Partition function of an Ising antiferromagnet on a random cubic graph

Spins σ = ±1 on sites a to p have H = −ΣJσσ′ over 24 bonds.
J = −1: af, ag, ap, bg, bk, bm, ch, ci, co, de, dn, do, el, em, fh, fj, gk, hi, im, jl, jo, kn, lp, np
Bound ln Z at kT = 1.

Bounds are rounded outwards (lower ones down, upper ones up), and the gaps between them come from the printed numbers.

As a trial state, keep only the tree af, ap, bg, bm, ci, co, dn, do, em, fh, im, jo, kn, lp, np. Correlations multiply along it, with t = tanh(1) = 0.7616, so the other bonds' J⟨σσ⟩ are: ag via pndocimb, t⁹; bk via micodn, t⁷; ch via odnpaf, t⁷; de via ocim, t⁵; el via micodnp, −t⁸; fj via apndo, −t⁶; gk via bmicodn, −t⁸; hi via fapndoc, −t⁸; jl via odnp, t⁵. Gibbs–Bogoliubov adds (2t⁵ − t⁶ + 2t⁷ − 3t⁸ + t⁹)/T to 16 ln 2 + 15 ln cosh(1), so ln Z ≥ 17.958. Retuning the tree's correlations gives 18.203, with af moving most, to −0.51.

If a random tree contains each bond with probability ρ, then H is the mean of tree models with couplings J/ρ, and convexity bounds ln Z from above. With the two trees
af, ag, bg, bm, ch, co, de, dn, do, el, fj, gk, im, jl, lp
af, ag, ap, bk, ci, de, do, el, em, fh, hi, jo, kn, lp, np
equally likely, ln Z ≤ 16 ln 2 + 6 ln cosh(1) + 9 ln cosh(2) ≤ 25.619. Over all 169,333 spanning trees, ρ is the effective resistance: it runs from about 0.55 on ch to about 0.69 on bm. The unrounded values give 25.307.

Any n sites can hold Σρ ≤ n − 1, and within that limit the best ρ evens out |J|/ρ. The densest part is the whole graph, with Σ|J| = 24 for 15 tree bonds. So ln Z ≤ 16 ln 2 + 15 ln cosh(8/5) ≤ 25.293, whatever the signs.

Splitting Z by the relative signs of some spins merges them into one, which feels the sum of their fields. Each line bounds one branch's ln Z with its own best ρ, after any constant ΣJσσ′/T among the merged spins.
b = g: field −a − 2k − m; −1 + 15 ln 2 + ln cosh(2) + 13 ln cosh(21/13) ≤ 23.216
b = −g: field a − m; 1 + 15 ln 2 + 13 ln cosh(20/13) + ln cosh(1) ≤ 23.406
b = g = e: field −a − d − 2k − l − 2m; −1 + 14 ln 2 + 2 ln cosh(2) + 11 ln cosh(19/11) ≤ 23.072
b = g = −e: field −a + d − 2k + l; −1 + 14 ln 2 + ln cosh(2) + 11 ln cosh(18/11) + ln cosh(1) ≤ 21.248
b = −g = e: field a − d − l − 2m; 1 + 14 ln 2 + ln cosh(2) + 11 ln cosh(18/11) + ln cosh(1) ≤ 23.248
b = −g = −e: field a + d + l; 1 + 14 ln 2 + 11 ln cosh(17/11) + 2 ln cosh(1) ≤ 21.437
b = g = e = p: field −2a − d − 2k − 2l − 2m − n; −1 + 13 ln 2 + 6 ln cosh(2) + 6 ln cosh(11/6) ≤ 22.9535
b = g = e = −p: field −d − 2k − 2m + n; −1 + 13 ln 2 + 4 ln cosh(2) + 6 ln cosh(3/2) + 2 ln cosh(1) ≤ 19.3112
b = g = −e = p: field −2a + d − 2k − n; −1 + 13 ln 2 + 4 ln cosh(2) + 6 ln cosh(3/2) + 2 ln cosh(1) ≤ 19.3112
b = g = −e = −p: field d − 2k + 2l + n; −1 + 13 ln 2 + 4 ln cosh(2) + 6 ln cosh(3/2) + 2 ln cosh(1) ≤ 19.3112
b = −g = e = p: field −d − 2l − 2m − n; 1 + 13 ln 2 + 2 ln cosh(2) + 8 ln cosh(13/8) + 2 ln cosh(1) ≤ 21.2877
b = −g = e = −p: field 2a − d − 2m + n; 1 + 13 ln 2 + 2 ln cosh(2) + 8 ln cosh(13/8) + 2 ln cosh(1) ≤ 21.2877
b = −g = −e = p: field d − n; 1 + 13 ln 2 + 4 ln cosh(3/2) + 3 ln cosh(4/3) + 5 ln cosh(1) ≤ 17.7237
b = −g = −e = −p: field 2a + d + 2l + n; 1 + 13 ln 2 + 2 ln cosh(2) + 8 ln cosh(13/8) + 2 ln cosh(1) ≤ 21.2877
The table sums Z over these branches and those of further splits, giving each its own retuned tree for the lower bound. The spins are picked greedily for the upper bound, in an untimed search. Gaps are relative to ln Z − 16 ln 2, which by enumeration is 8.471.
spins merged | ln Z ≥ | ln Z ≤ | gap | time
bg | 18.615 | 24.009 | 64% | 0.1 s
bge | 18.772 | 24.008 | 62% | 0.3 s
bgep | 19.080 | 23.455 | 52% | 0.3 s
bgepn | 19.193 | 22.217 | 36% | 0.7 s
bgepnk | 19.183 | 22.217 | 36% | 1 s
bgepnkm | 19.140 | 22.300 | 37% | 3 s
bgepnkmh | 19.395 | 22.333 | 35% | 5 s

Of two rings of 3 bonds, all are frustrated. Enumeration gives the levels −16 (×10), −14 (×90), −12 (×450), −10 (×1398), … and ln Z = 19.561. Bethe's choice ρ = 1 gives 21.501. At other temperatures, without branching, ln Z is bounded as follows.
T | tree ≥ | exact | reweighted ≤
4 | 11.55 | 11.80 | 12.26
2 | 12.91 | 13.69 | 15.46
1/2 | 33.55 | 34.47 | 48.72
1/4 | 65.38 | 66.31 | 96.70